Conserved strings in an Ising model with transverse fields on some sites on a graph of six sites and nine bonds

Each site has a spin ½ with Pauli matrices X, Y, Z, and a string is a product of these. Find the lowest eigenvalue E₀, and the next, of
  (a) H = −3Z₁Z₂ − 2Z₂Z₃ − 2Z₂Z₄ − 3Z₃Z₄ − 3Z₃Z₅ − 3Z₃Z₆ − 3Z₄Z₅ − 3Z₄Z₆ + Z₅Z₆ − X₂ − 2X₅
  (b) H = −2Z₁Z₂ − 3Z₂Z₃ − 3Z₂Z₄ − 2Z₃Z₄ − 2Z₃Z₅ − 2Z₃Z₆ − 2Z₄Z₅ − 2Z₄Z₆ − 3Z₅Z₆ − 2X₁ − 2X₅
  (c) H = −4Z₁Z₂ − 4Z₂Z₃ − 4Z₂Z₄ − Z₃Z₄ − 2Z₃Z₅ − 2Z₃Z₆ − 2Z₄Z₅ − 2Z₄Z₆ − 2Z₅Z₆ − 2X₂ − 2X₆

Lower bounds are rounded down. Percentages come from the rounded numbers as printed.

(a) A sum Σ aP of mutually anticommuting strings squares to Σ a², so it is at least −√(Σ a²). Splitting the terms into such groups,
  −X₂ − 3Z₁Z₂ ≥ −√(1 + 9) = −√10
  −2X₅ − 3Z₃Z₅ ≥ −√(4 + 9) = −√13
  −2Z₂Z₃ − 2Z₂Z₄ − 3Z₃Z₄ − 3Z₄Z₅ − 3Z₃Z₆ − 3Z₄Z₆ + Z₅Z₆ ≥ −17 (term by term)
and E₀ ≥ −17 − √10 − √13 ≥ −23.7679.

The independent strings q₁ = Z₁Z₃, q₂ = Z₁Z₄ and q₃ = Z₃Z₆ commute with each other and with every term, so each can be set to ±1. Since Z₂Z₃ = q₁·Z₁Z₂, Z₂Z₄ = q₂·Z₁Z₂, Z₄Z₅ = q₁q₂·Z₃Z₅, Z₅Z₆ = q₃·Z₃Z₅, Z₃Z₄ = q₁q₂, Z₃Z₆ = q₃, Z₄Z₆ = q₁q₂q₃,
  H = −3q₁q₂ − 3q₃ − 3q₁q₂q₃ + (−3 − 2q₁ − 2q₂)Z₁Z₂ − X₂ + (−3 − 3q₁q₂ + q₃)Z₃Z₅ − 2X₅.
Here Z₁Z₂ and X₂ anticommute, and Z₃Z₅ and X₅ anticommute, while the two groups commute. In a sector both groups and their product are traceless, so each gives a square root with either sign.

Each row is a sector. Its lowest level is the constant, if any, minus the length of each vector of coefficients.
q₁ q₂ q₃ | constant | coefficients of Z₁Z₂, X₂ | coefficients of Z₃Z₅, X₅ | lowest level
+ + + | −9 | (−7, −1) | (−5, −2) | −9 − 5√2 − √29 ≈ −21.456
+ + − | 3 | (−7, −1) | (−7, −2) | 3 − 5√2 − √53 ≈ −11.351
+ − + | 3 | (−3, −1) | (1, −2) | 3 − √5 − √10 ≈ −2.398
+ − − | 3 | (−3, −1) | (−1, −2) | 3 − √5 − √10 ≈ −2.398
− + + | 3 | (−3, −1) | (1, −2) | 3 − √5 − √10 ≈ −2.398
− + − | 3 | (−3, −1) | (−1, −2) | 3 − √5 − √10 ≈ −2.398
− − + | −9 | (1, −1) | (−5, −2) | −9 − √2 − √29 ≈ −15.799
− − − | 3 | (1, −1) | (−7, −2) | 3 − √2 − √53 ≈ −5.694

Each choice of the q's and of the roots' signs holds two states. So E₀ = −9 − 5√2 − √29 ≈ −21.4562, with two states. The next level is −9 − √2 − √29, and the gap is 4√2 ≈ 5.6569. The first bound was 11% too low.

(b) Grouping the terms,
  −2X₁ − 2Z₁Z₂ ≥ −√(4 + 4) = −2√2
  −2X₅ − 3Z₅Z₆ ≥ −√(4 + 9) = −√13
  −3Z₂Z₃ − 3Z₂Z₄ − 2Z₃Z₄ − 2Z₃Z₅ − 2Z₄Z₅ − 2Z₃Z₆ − 2Z₄Z₆ ≥ −16 (term by term)
and E₀ ≥ −16 − 2√2 − √13 ≥ −22.4340.

The independent strings q₁ = Z₂Z₃, q₂ = Z₂Z₄ and q₃ = Z₃Z₆ commute with each other and with every term, so each can be set to ±1. Since Z₄Z₅ = q₁q₂·Z₃Z₅, Z₅Z₆ = q₃·Z₃Z₅, Z₂Z₃ = q₁, Z₂Z₄ = q₂, Z₃Z₄ = q₁q₂, Z₃Z₆ = q₃, Z₄Z₆ = q₁q₂q₃,
  H = −3q₁ − 3q₂ − 2q₁q₂ − 2q₃ − 2q₁q₂q₃ − 2Z₁Z₂ − 2X₁ + (−2 − 2q₁q₂ − 3q₃)Z₃Z₅ − 2X₅.
Here Z₁Z₂ and X₁ anticommute, and Z₃Z₅ and X₅ anticommute, while the two groups commute. In a sector both groups and their product are traceless, so each gives a square root with either sign.

q₁ q₂ q₃ | constant | coefficients of Z₁Z₂, X₁ | coefficients of Z₃Z₅, X₅ | lowest level
+ + + | −12 | (−2, −2) | (−7, −2) | −12 − 2√2 − √53 ≈ −22.109
+ + − | −4 | (−2, −2) | (−1, −2) | −4 − 2√2 − √5 ≈ −9.064
+ − + | 2 | (−2, −2) | (−3, −2) | 2 − 2√2 − √13 ≈ −4.434
+ − − | 2 | (−2, −2) | (3, −2) | 2 − 2√2 − √13 ≈ −4.434
− + + | 2 | (−2, −2) | (−3, −2) | 2 − 2√2 − √13 ≈ −4.434
− + − | 2 | (−2, −2) | (3, −2) | 2 − 2√2 − √13 ≈ −4.434
− − + | 0 | (−2, −2) | (−7, −2) | −2√2 − √53 ≈ −10.109
− − − | 8 | (−2, −2) | (−1, −2) | 8 − 2√2 − √5 ≈ 2.936

Each choice of the q's and of the roots' signs holds two states. So E₀ = −12 − 2√2 − √53 ≈ −22.1085, with two states. The next level is −12 + 2√2 − √53, from a positive root in the row (+ + +), and the gap is 4√2 ≈ 5.6569. The first bound was 1.5% too low.

(c) Grouping the terms,
  −2X₂ − 4Z₁Z₂ ≥ −√(4 + 16) = −2√5
  −2X₆ − 2Z₃Z₆ ≥ −√(4 + 4) = −2√2
  −4Z₂Z₃ − 4Z₂Z₄ − Z₃Z₄ − 2Z₃Z₅ − 2Z₄Z₅ − 2Z₄Z₆ − 2Z₅Z₆ ≥ −17 (term by term)
and E₀ ≥ −17 − 2√2 − 2√5 ≥ −24.3006.

The independent strings q₁ = Z₁Z₃, q₂ = Z₁Z₄ and q₃ = Z₃Z₅ commute with each other and with every term, so each can be set to ±1. Since Z₂Z₃ = q₁·Z₁Z₂, Z₂Z₄ = q₂·Z₁Z₂, Z₄Z₆ = q₁q₂·Z₃Z₆, Z₅Z₆ = q₃·Z₃Z₆, Z₃Z₄ = q₁q₂, Z₃Z₅ = q₃, Z₄Z₅ = q₁q₂q₃,
  H = −q₁q₂ − 2q₃ − 2q₁q₂q₃ + (−4 − 4q₁ − 4q₂)Z₁Z₂ − 2X₂ + (−2 − 2q₁q₂ − 2q₃)Z₃Z₆ − 2X₆.
Here Z₁Z₂ and X₂ anticommute, and Z₃Z₆ and X₆ anticommute, while the two groups commute. In a sector both groups and their product are traceless, so each gives a square root with either sign.

q₁ q₂ q₃ | constant | coefficients of Z₁Z₂, X₂ | coefficients of Z₃Z₆, X₆ | lowest level
+ + + | −5 | (−12, −2) | (−6, −2) | −5 − 2√10 − 2√37 ≈ −23.490
+ + − | 3 | (−12, −2) | (−2, −2) | 3 − 2√2 − 2√37 ≈ −11.994
+ − + | 1 | (−4, −2) | (−2, −2) | 1 − 2√2 − 2√5 ≈ −6.301
+ − − | 1 | (−4, −2) | (2, −2) | 1 − 2√2 − 2√5 ≈ −6.301
− + + | 1 | (−4, −2) | (−2, −2) | 1 − 2√2 − 2√5 ≈ −6.301
− + − | 1 | (−4, −2) | (2, −2) | 1 − 2√2 − 2√5 ≈ −6.301
− − + | −5 | (4, −2) | (−6, −2) | −5 − 2√5 − 2√10 ≈ −15.797
− − − | 3 | (4, −2) | (−2, −2) | 3 − 2√2 − 2√5 ≈ −4.301

Each choice of the q's and of the roots' signs holds two states. So E₀ = −5 − 2√10 − 2√37 ≈ −23.4901, with two states. The next level is −5 − 2√5 − 2√10, and the gap is −2√5 + 2√37 ≈ 7.6934. The first bound was 3.5% too low.